Cluster expansion of a lattice gas on the bcc lattice: how to share the energy among clusters

The infinite bcc lattice consists of the integer points (x, y, z) with all three coordinates even or all odd, with metric R² = x² + y² + z². Each site has an occupation n = 0 or 1, and H = Σ V nᵢnⱼ + Σ W nᵢnⱼnₖ + Σ Y nᵢnⱼnₖnₗ − Σ μ nᵢ, counting each pair once, with couplings labelled by symmetry class. W acts on every image of the triangle (0,0,0), (2,0,0), (1,1,1) (12 per site). Y acts on every image of the tetrahedron (0,0,0), (2,0,0), (1,−1,1), (1,1,1) (6 per site).

class | R² | example | pairs per site
1 | 3 | (0,0,0) to (1,1,1) | 4
3 | 8 | (0,0,0) to (2,2,0) | 6

Bound the ground-state energy per site, E₀, for (V₁, V₃, W, Y, μ) = (12, 5, −1, 1, 45), (10, 3, −4, 2, 29) and (5, 2, 1, 1, 44).

Lower bounds given as decimals are rounded down. Gaps come from the printed bounds.

With spatial averages θ = ⟨n⟩, P = ⟨nᵢnⱼ⟩, T = ⟨nᵢnⱼnₖ⟩ and U = ⟨nᵢnⱼnₖnₗ⟩, the energy per site is E = 4V₁P₁ + 6V₃P₃ + 12WT + 6YU − μθ. If a cluster's energy ε averages to E over its symmetry images, then E₀ ≥ min ε. Equal shares divide each coefficient by the number of such terms in the cluster. Optimized shares, from a linear program, move weight between terms that are congruent under the lattice's symmetries. Consistent marginals also allow differences of congruent products that are not in H, which average to zero too. Every bound is checked exactly on all states. The clusters need not be nested, and a site's letter also stands for its value.

sites | cluster | terms in θ, P₁, P₃, T, U | states up to symmetry
6 | a (1,1,−1), b (0,0,0), c (2,0,0), d (0,2,0), e (2,2,0), f (1,1,1) | 6, 8, 2, 12, 4 | 18
8 | a (1,1,−1), b (0,0,0), c (2,0,0), d (0,2,0), e (1,−1,1), f (−1,1,1), g (1,1,1), k (0,0,2) | 8, 13, 6, 18, 6 | 46
9 | a (0,−2,0), b (−2,0,0), c (0,0,0), d (2,0,0), e (0,2,0), f (−1,−1,1), g (1,−1,1), k (−1,1,1), l (1,1,1) | 9, 12, 6, 16, 4 | 102
10 | a (1,−1,−1), b (1,1,−1), c (0,0,0), d (2,0,0), e (0,2,0), f (2,2,0), g (1,−1,1), k (1,1,1), l (0,0,2), m (2,0,2) | 10, 16, 8, 28, 10 | 336
13 | a (0,0,0), b (2,0,0), c (0,2,0), d (2,2,0), e (1,−1,1), f (−1,1,1), g (1,1,1), k (3,1,1), l (1,3,1), m (0,0,2), o (2,0,2), p (0,2,2), r (2,2,2) | 13, 24, 16, 44, 16 | 708

The 6-site cluster can be checked by hand. The table below lists its states up to symmetry, with their sums of the terms in θ, P₁, P₃, T, U, and their energies.
For (12, 5, −1, 1, 45), equal shares for (θ, P₁, P₃, T, U) are (−15/2, 6, 15, −1, 3/2), which gives ε₁ ≥ −15. Adding −(75/14)(a + f) + (75/28)(b + c + d + e) − (45/14)(bc + bd + ce + de) + (90/7)af + (13/7)(abc + abd + ace + ade + bcf + bdf + cef + def) − (26/7)(abf + acf + adf + aef), which averages to 0, gives ε₁′ ≥ −90/7.
For (10, 3, −4, 2, 29), equal shares are (−29/6, 5, 9, −4, 3), which gives ε₂ ≥ −37/3. Adding (1/12)(a + f) − (1/24)(b + c + d + e) − (5/4)(abc + abd + ace + ade + bcf + bdf + cef + def) + (5/2)(abf + acf + adf + aef), which averages to 0, gives ε₂′ ≥ −39/4.
For (5, 2, 1, 1, 44), equal shares are (−22/3, 5/2, 6, 1, 3/2), which gives ε₃ ≥ −52/3. Adding (4/3)(a + f) − (2/3)(b + c + d + e) + (bc + bd + ce + de) − 4af − (abc + abd + ace + ade + bcf + bdf + cef + def) + 2(abf + acf + adf + aef), which averages to 0, gives ε₃′ ≥ −16.

abcdef | sums of its terms | 2ε₁ | 28ε₁′ | 6ε₂ | 8ε₂′ | 6ε₃ | 2ε₃′
000000 | 0, 0, 0, 0, 0 | 0 | 0 | 0 | 0 | 0 | 0
000001 | 1, 0, 0, 0, 0 | −15 | −360 | −29 | −38 | −44 | −12
000010 | 1, 0, 0, 0, 0 | −15 | −135 | −29 | −39 | −44 | −16
000011 | 2, 1, 0, 0, 0 | −18 | −327 | −28 | −37 | −73 | −23
000110 | 2, 0, 0, 0, 0 | −30 | −360 | −58 | −78 | −88 | −30
000111 | 3, 2, 0, 1, 0 | −23 | −360 | −51 | −78 | −96 | −32
001100 | 2, 0, 1, 0, 0 | 0 | 150 | −4 | −6 | −52 | −20
001101 | 3, 2, 1, 0, 0 | 9 | 126 | 27 | 36 | −66 | −22
001110 | 3, 0, 1, 0, 0 | −15 | −165 | −33 | −45 | −96 | −32
001111 | 4, 3, 1, 2, 0 | 2 | 27 | −20 | −47 | −83 | −29
011110 | 4, 0, 2, 0, 0 | 0 | −60 | −8 | −12 | −104 | −32
011111 | 5, 4, 2, 4, 0 | 25 | 348 | −13 | −58 | −64 | −24
100001 | 2, 0, 0, 0, 0 | −30 | −360 | −58 | −76 | −88 | −32
100011 | 3, 2, 0, 1, 0 | −23 | −291 | −51 | −47 | −96 | −32
100111 | 4, 4, 0, 4, 1 | −17 | −222 | −74 | −78 | −83 | −27
101101 | 4, 4, 1, 2, 0 | 14 | 198 | 10 | 54 | −68 | −20
101111 | 5, 6, 1, 7, 2 | 19 | 267 | −43 | −37 | −34 | −10
111111 | 6, 8, 2, 12, 4 | 54 | 756 | −42 | −56 | 36 | 12

For (12, 5, −1, 1, 45), take particles only where z ≡ 0 mod 3 (3-site cell, C11b order). Its moments (θ, P₁, P₃, T, U) are (1/3, 0, 1/9, 0, 0), so E₀ ≤ −35/3. The table gives a lowest state of each cluster under equal shares, and its lower bounds. Gaps, in brackets, are relative to the ordering energy (a uniformly random configuration’s energy minus this one’s), −33/8 + 35/3 = 181/24. An entry “same” repeats the bound to its left.

sites | lowest state | equal | optimized | marginals
6 | 000110 | −15 (44%) | same | −90/7 (16%)
8 | 00011010 | −1371/104 (20%) | −35/3 | same
9 | 000011100 | −15 (44%) | same | same
10 | 1000111000 | −18 (84%) | −35/3 | same
13 | 0011100000011 | −705/52 (25%) | −35/3 | same

So E₀ = −35/3. On 8 sites equal shares pick 00011010, which, averaged over the cluster's symmetries, gives ⟨ac⟩ = 0 but ⟨ab⟩ = 1/6, although these are congruent. On 6 sites optimized shares still allow 000110 (2/3) and 100001 (1/3), which give ⟨af⟩ = 1/3 but ⟨bc⟩ = 1/6.

For (10, 3, −4, 2, 29), take particles only where z ≡ 0, 1 mod 4 (4-site cell, B11 order). Its moments are (1/2, 1/4, 1/6, 1/6, 1/12), so E₀ ≤ −17/2. Gaps, in brackets, are relative to the ordering energy, −21/4 + 17/2 = 13/4. Consistent marginals gain nothing over optimized shares on these clusters.

sites | lowest state | equal | optimized
6 | 100111 | −37/3 (118%) | −39/4 (38%)
8 | 01011111 | −1841/156 (102%) | −17/2
9 | 011101111 | −125/9 (166%) | −21/2 (62%)
10 | 1000111000 | −58/5 (95%) | −17/2
13 | 0011101010011 | −10.123 (50%) | −17/2

So E₀ = −17/2. On 6 sites equal shares pick 100111, which gives ⟨abf⟩ = 1/2 but ⟨abc⟩ = 1/4.

For (5, 2, 1, 1, 44), take particles only where x ≡ 0 mod 2 (2-site cell, B2 order). Its moments are (1/2, 0, 1/2, 0, 0), so E₀ ≤ −16. Gaps, in brackets, are relative to the ordering energy, −97/8 + 16 = 31/8.

sites | lowest state | equal | optimized | marginals
6 | 011110 | −52/3 (34%) | −244/15 (6.9%) | −16
8 | 00011110 | −634/39 (6.6%) | −16 | same
9 | 010101111 | −103/6 (30%) | −50/3 (17%) | same
10 | 1000111011 | −1433/70 (115%) | −16 | same
13 | 1111000001111 | −235/13 (54%) | −16 | same

So E₀ = −16. On 6 sites equal shares pick 011110, which gives ⟨b⟩ = 1 but ⟨a⟩ = 0.

The linear programs for the two largest clusters took 0.2 s on 10 sites and 0.5 s on 13 sites.